Slowest relaxation of a stirred mixture of 3 species

N particles react by
2A ⇌ 2C, k = 1 forward, 9 back
A + B ⇌ A + C, k = 1 forward, 3 back
A + B ⇌ B + C, k = 1 forward, 3 back
2B ⇌ 2C, k = 1 forward, 9 back
B + C ⇌ 2C, k = 1 forward, 3 back
at rates k·nn′/N, or k·n(n − 1)/N for like reactants. Bound the master equation's least nonzero decay rate Δ, over all compositions, as N → ∞.

All bounds are rounded outwards (lower ones down, upper ones up). The percentage width comes from the printed bounds.

Write dp/dt = −Hp/N. Detailed balance holds at A:B:C = 3:3:1, so H is similar to a sum of positive terms hᵢⱼ, one for each pair of particles. Two particles: H = [[2,0,0,0,0,−18], [0,2,−3,0,−3,0], [0,−1,3,0,0,0], [0,0,0,2,0,−18], [0,−1,0,0,4,−6], [−2,0,0,−2,−1,42]] on AA,AB,AC,BB,BC,CC. So a pair term has norm at most 43.871.

Upper bounds. The fractions obey a′ = −2a² − ab + 3bc + 18c², b′ = −ab + 3ac − 2b² − bc + 21c², c′ = 2a² + 2ab − 3ac + 2b² − 2bc − 39c². Near an equilibrium, linear observables are eigenfunctions up to an error of order 1/√N, so each nonzero eigenvalue x of the linearized dynamics is at least Δ. Its matrix is minus the Jacobian. For example, by composition A:B:C,
3:3:1 has [[15,0,−45], [0,16,−48], [−15,−16,93]]/7, x(7x² − 124x + 240) = 0, so Δ ≤ (62 − 2√541)/7 ≤ 2.21160.

Lower bounds. H² sums products of pair terms that coincide (≥ 0), share one particle (T) or are disjoint (R ≥ 0). If T + tR ≥ κH for n particles and some fixed t, averaging over the n-subsets of N particles gives T + tR(n − 3)/(N − 3) ≥ κH(N − 2)/(n − 2). For large N the left side is at most H², so Δ ≥ κ/(n − 2). For n = 3, κ is the least generalized eigenvalue away from the zero mode. On the class of connected states on which H acts:
AAA,AAB,AAC,ABB,ABC,ACC,BBB,BBC,BCC,CCC: H = [[6,0,0,0,0,−18,0,0,0,0], [0,6,−6,0,−3,0,0,0,−18,0], [0,−2,8,0,0,0,0,0,0,−54], [0,0,0,6,−3,−18,0,−6,0,0], [0,−2,0,−2,9,−12,0,0,−6,0], [−6,0,0,−2,−2,48,0,0,0,0], [0,0,0,0,0,0,6,0,−18,0], [0,0,0,−2,0,0,0,10,−6,−54], [0,−2,0,0,−1,0,−6,−2,50,−18], [0,0,−2,0,0,0,0,−2,−2,126]], T = [[24,0,0,0,18,−180,0,0,0,0], [0,30,−54,6,−9,18,0,0,−198,648], [0,−18,120,0,3,0,0,72,108,−4860], [0,6,0,30,−12,−144,0,−60,36,324], [36,−6,6,−8,76,−342,36,18,−282,54], [−60,2,0,−16,−57,606,0,12,6,0], [0,0,0,0,18,0,24,0,−216,324], [0,0,72,−20,9,36,0,142,−12,−4860], [0,−22,36,4,−47,6,−72,−4,806,−2232], [0,8,−180,4,1,0,12,−180,−248,10602]], κ = −1.645
That proves nothing.

Lower bounds on Δ as n grows. Knabe's version uses only the n-particle gap ε and the pair term's norm, and the other columns are κ/(n − 2):
n | largest matrix | gap ε of H ≥ | Knabe (ε − 43.871)/(n − 2) | t = 0 | t = 1 | t = 100 | seconds
3 | 10 | 2.288 | none | fails (≈ −1.6) | fails (≈ −1.6) | fails (≈ −1.6) | 0.01
4 | 15 | 5.393 | none | fails (≈ −0.57) | 0.317 | 2.2024 | 0.02
5 | 21 | 8.798 | none | 0.114 | 1.57 | 2.2077 | 0.02
7 | 36 | 13.23 | none | 0.865 | 2.143 | 2.2097 | 0.03
10 | 66 | 19.87 | none | 1.40 | 2.175 | 2.2105 | 0.04
15 | 136 | 30.93 | none | 1.75 | 2.191 | 2.21101 | 0.09
25 | 351 | 53.05 | 0.399 | 1.95 | 2.201 | 2.21126 | 0.7

So 2.21126 ≤ Δ ≤ 2.21160, a width of 0.015% of the upper bound. A worst state (uncertified) at n = 25, t = 100 has mean composition 43:43:14%, against 43:43:14% for the best equilibrium above.